A sum of squares for the ionic Hubbard model on the complete bipartite graph of 2 + 4 sites

The operator cᵢσ removes an electron of spin σ, with nᵢσ = c†ᵢσcᵢσ and nᵢ = nᵢ↑ + nᵢ↓. Summing over both spins, over all sites and over the bonds 1–3, 1–4, 1–5, 1–6, 2–3, 2–4, 2–5, 2–6, H = −Σ t(c†ᵢσcⱼσ + h.c.) + Σ U nᵢ↑nᵢ↓ + Σ ε nᵢ. There are N particles. Enclose the lowest eigenvalue E₀ for
  (a) t = 1; U = 2; ε = 2 on sites 1, 2 and 0 elsewhere; N = 2
  (b) t = 1; U = 2; ε = −2 on sites 1, 2 and 0 elsewhere; N = 6

Bounds are rounded outwards (lower ones down, upper ones up). Unless stated otherwise, percentages come from the rounded numbers as printed.

(a) The aim is to write the energy as a constant plus squares A†A, whose means cannot be negative. H is unchanged by complex conjugation, ↑ ↔ ↓ and the site permutations (3 4 5 6), (1 2) and (3 4). Average the ground state over the group that these generate, and write ≃ between operators that then have equal means. Then H ≃ 8n₁↑ − 32c†₁↑c₃↑ + 4n₁↑n₁↓ + 8n₃↑n₃↓. Take
  A₁ = n₂↑n₂↓
    A₁² = n₂↑n₂↓ ≃ n₁↑n₁↓
  A₂ = n₅↓ − c†₅↓c₁↓ (a G condition, as squares of one-body operators are called)
    A₂†A₂ = n₁↓ + n₅↓ − n₁↓n₅↓ − (c†₁↓c₅↓ + h.c.) ≃ n₁↑ + n₃↑ − 2c†₁↑c₃↑ − n₁↑n₃↑
  (Σn − 2) ≃ −2 + 4n₁↑ + 8n₃↑, whose mean is 0
Let W = 4A₁² + 16A₂†A₂ − 2(Σn − 2), and compare it with the energy term by term:
operator | coefficient in W | in H
c†₁↑c₃↑ | 16·(−2) = −32 | −32
n₁↑n₁↓ | 4 | 4
n₃↑n₃↓ | 0 | 8
n₁↑ | 16 − 2·4 = 8 | 8
n₃↑ | 16 − 2·8 = 0 | 0
n₁↑n₃↑ | 16·(−1) = −16 | 0
1 | −2·(−2) = 4 | 0
So H ≃ W − 4 + 16n₁↑n₃↑ + 8n₃↑n₃↓. As ⟨W⟩ ≥ 0 and products of n's have means in [0, 1] and the other terms in [−½, ½], E₀ ≥ −4.

For an upper bound, fill the orbital (1, 1, 1, 1, 1, 1) with both spins. Then γᵢⱼ = ⟨c†ᵢcⱼ⟩ for one spin is the sum of vᵢvⱼ/|v|² over the orbitals v, so γ₁₁ = γ₂₂ = γ₃₃ = γ₄₄ = γ₅₅ = γ₆₆ = γ₁₃ = γ₁₄ = γ₁₅ = γ₁₆ = γ₂₃ = γ₂₄ = γ₂₅ = γ₂₆ = 1/6. By Wick's theorem, ⟨nᵢnⱼ⟩ = γᵢᵢγⱼⱼ − γᵢⱼ², without the last term for opposite spins, so ⟨n₁↑n₁↓⟩ = ⟨n₂↑n₂↓⟩ = ⟨n₃↑n₃↓⟩ = ⟨n₄↑n₄↓⟩ = ⟨n₅↑n₅↓⟩ = ⟨n₆↑n₆↓⟩ = 1/36. This gives −32·(1/6) = −16/3 from the hopping, 12·(1/36) = 1/3 from the interaction and 8·(1/6) = 4/3 from the site terms. So ⟨H⟩ = −11/3 ≤ −3.6666.

Hence −4 ≤ E₀ ≤ −3.6666, a gap of 6.3% of the energy that the trial state gains by hopping (5.333). Numerically (uncertified) E₀ ≈ −3.7493, so the lower bound has 75% of the slack. Of the unrounded lower bound's slack in the ground state, in shares rounded to add up, the squares in turn hold 31%, 25%, and the leftover terms 44%.

(b) Average as before. Then H ≃ −8n₁↑ − 32c†₁↑c₃↑ + 4n₁↑n₁↓ + 8n₃↑n₃↓. Take
  A₁ = 2c₁↑ + 3c₂↑ − 2c₃↑ − 2c₄↑ − 2c₅↑ − 2c₆↑ + n₁↓c₁↑
    A₁†A₁ = 4n₁↑ + 9n₂↑ + 4n₃↑ + 4n₄↑ + 4n₅↑ + 4n₆↑ + 5n₁↑n₁↓ + (6c†₁↑c₂↑ − 4c†₁↑c₃↑ − 4c†₁↑c₄↑ − 4c†₁↑c₅↑ − 4c†₁↑c₆↑ − 6c†₂↑c₃↑ − 6c†₂↑c₄↑ − 6c†₂↑c₅↑ − 6c†₂↑c₆↑ + 4c†₃↑c₄↑ + 4c†₃↑c₅↑ + 4c†₃↑c₆↑ + 4c†₄↑c₅↑ + 4c†₄↑c₆↑ + 4c†₅↑c₆↑ + 3n₁↓c†₁↑c₂↑ − 2n₁↓c†₁↑c₃↑ − 2n₁↓c†₁↑c₄↑ − 2n₁↓c†₁↑c₅↑ − 2n₁↓c†₁↑c₆↑ + h.c.) ≃ 13n₁↑ + 16n₃↑ + 12c†₁↑c₂↑ − 80c†₁↑c₃↑ + 48c†₃↑c₄↑ + 5n₁↑n₁↓ + 6n₁↑c†₁↓c₂↓ − 16n₁↑c†₁↓c₃↓
  A₂ = c†₁↑ − 2c†₂↑ + 2n₂↓c†₂↑
    A₂†A₂ = 5 − n₁↑ − 4n₂↑ − 4n₂↓ + 4n₂↑n₂↓ + (2c†₁↑c₂↑ − 2n₂↓c†₁↑c₂↑ + h.c.) ≃ 5 − 9n₁↑ + 4c†₁↑c₂↑ + 4n₁↑n₁↓ − 4n₁↑c†₁↓c₂↓
  A₃ = 3c†₁↑ + 4c†₂↑ + 2c†₃↑ + 2c†₄↑ + 2c†₅↑ + 2c†₆↑ − n₂↓c†₂↑
    A₃†A₃ = 41 − 9n₁↑ − 16n₂↑ − 7n₂↓ − 4n₃↑ − 4n₄↑ − 4n₅↑ − 4n₆↑ + 7n₂↑n₂↓ − (12c†₁↑c₂↑ + 6c†₁↑c₃↑ + 6c†₁↑c₄↑ + 6c†₁↑c₅↑ + 6c†₁↑c₆↑ + 8c†₂↑c₃↑ + 8c†₂↑c₄↑ + 8c†₂↑c₅↑ + 8c†₂↑c₆↑ + 4c†₃↑c₄↑ + 4c†₃↑c₅↑ + 4c†₃↑c₆↑ + 4c†₄↑c₅↑ + 4c†₄↑c₆↑ + 4c†₅↑c₆↑ − 3n₂↓c†₁↑c₂↑ − 2n₂↓c†₂↑c₃↑ − 2n₂↓c†₂↑c₄↑ − 2n₂↓c†₂↑c₅↑ − 2n₂↓c†₂↑c₆↑ + h.c.) ≃ 41 − 32n₁↑ − 16n₃↑ − 24c†₁↑c₂↑ − 112c†₁↑c₃↑ − 48c†₃↑c₄↑ + 7n₁↑n₁↓ + 6n₁↑c†₁↓c₂↓ + 16n₁↑c†₁↓c₃↓
Let W = A₁†A₁ + 3A₂†A₂ + A₃†A₃:
operator | in W | in 6H
c†₁↑c₃↑ | −80 − 112 = −192 | −192
n₁↑n₁↓ | 5 + 3·4 + 7 = 24 | 24
n₃↑n₃↓ | 0 | 48
n₁↑ | 13 + 3·(−9) − 32 = −46 | −48
c†₁↑c₂↑ | 12 + 3·4 − 24 = 0 | 0
n₁↑c†₁↓c₂↓ | 6 + 3·(−4) + 6 = 0 | 0
n₃↑ | 16 − 16 = 0 | 0
c†₃↑c₄↑ | 48 − 48 = 0 | 0
n₁↑c†₁↓c₃↓ | −16 + 16 = 0 | 0
1 | 3·5 + 41 = 56 | 0
So 6H ≃ W − 56 − 2n₁↑ + 48n₃↑n₃↓. Thus E₀ ≥ (−56 − 2)/6 = −29/3 ≥ −9.6667.

For an upper bound, take the product (unnormalized; a ket lists its sites' occupations 0, ↑, ↓ or 2, and its own creation operators stand in the order of those sites, ↑ before ↓):
  3|2↑0⟩ − 3|20↑⟩ − |↑20⟩ − 2|↑↑↓⟩ − 2|↑↓↑⟩ + |↑02⟩ + 4|↓↑↑⟩ − |02↑⟩ + |0↑2⟩ on sites 1, 3 and 6, with ⟨c†₁↑c₃↑⟩ = ⟨c†₁↑c₆↑⟩ = 15/46, ⟨c†₁↓c₃↓⟩ = ⟨c†₁↓c₆↓⟩ = 13/46, ⟨n₁↑n₁↓⟩ = 9/23, ⟨n₃↑n₃↓⟩ = ⟨n₆↑n₆↓⟩ = 1/23, ⟨n₁↑⟩ = 14/23, ⟨n₁↓⟩ = 17/23
  3|2↑0⟩ − 3|20↑⟩ − |↑20⟩ − 2|↑↑↓⟩ − 2|↑↓↑⟩ + |↑02⟩ + 4|↓↑↑⟩ − |02↑⟩ + |0↑2⟩ on sites 2, 4 and 5, with ⟨c†₂↑c₄↑⟩ = ⟨c†₂↑c₅↑⟩ = 15/46, ⟨c†₂↓c₄↓⟩ = ⟨c†₂↓c₅↓⟩ = 13/46, ⟨n₂↑n₂↓⟩ = 9/23, ⟨n₄↑n₄↓⟩ = ⟨n₅↑n₅↓⟩ = 1/23, ⟨n₂↑⟩ = 14/23, ⟨n₂↓⟩ = 17/23
The blocks are created one after another. Between two of them, hopping has mean 0, and densities are independent. This gives −8·(15/46) − 8·(13/46) = −112/23 from the hopping, 4·(9/23) + 8·(1/23) = 44/23 from the interaction and −4·(14/23) − 4·(17/23) = −124/23 from the site terms. So ⟨H⟩ = −192/23 ≤ −8.3478.

Hence −9.6667 ≤ E₀ ≤ −8.3478, a gap of 27% of the energy that the trial state gains by hopping (4.870). Numerically E₀ ≈ −9.0840, so the upper bound has 56% of the slack.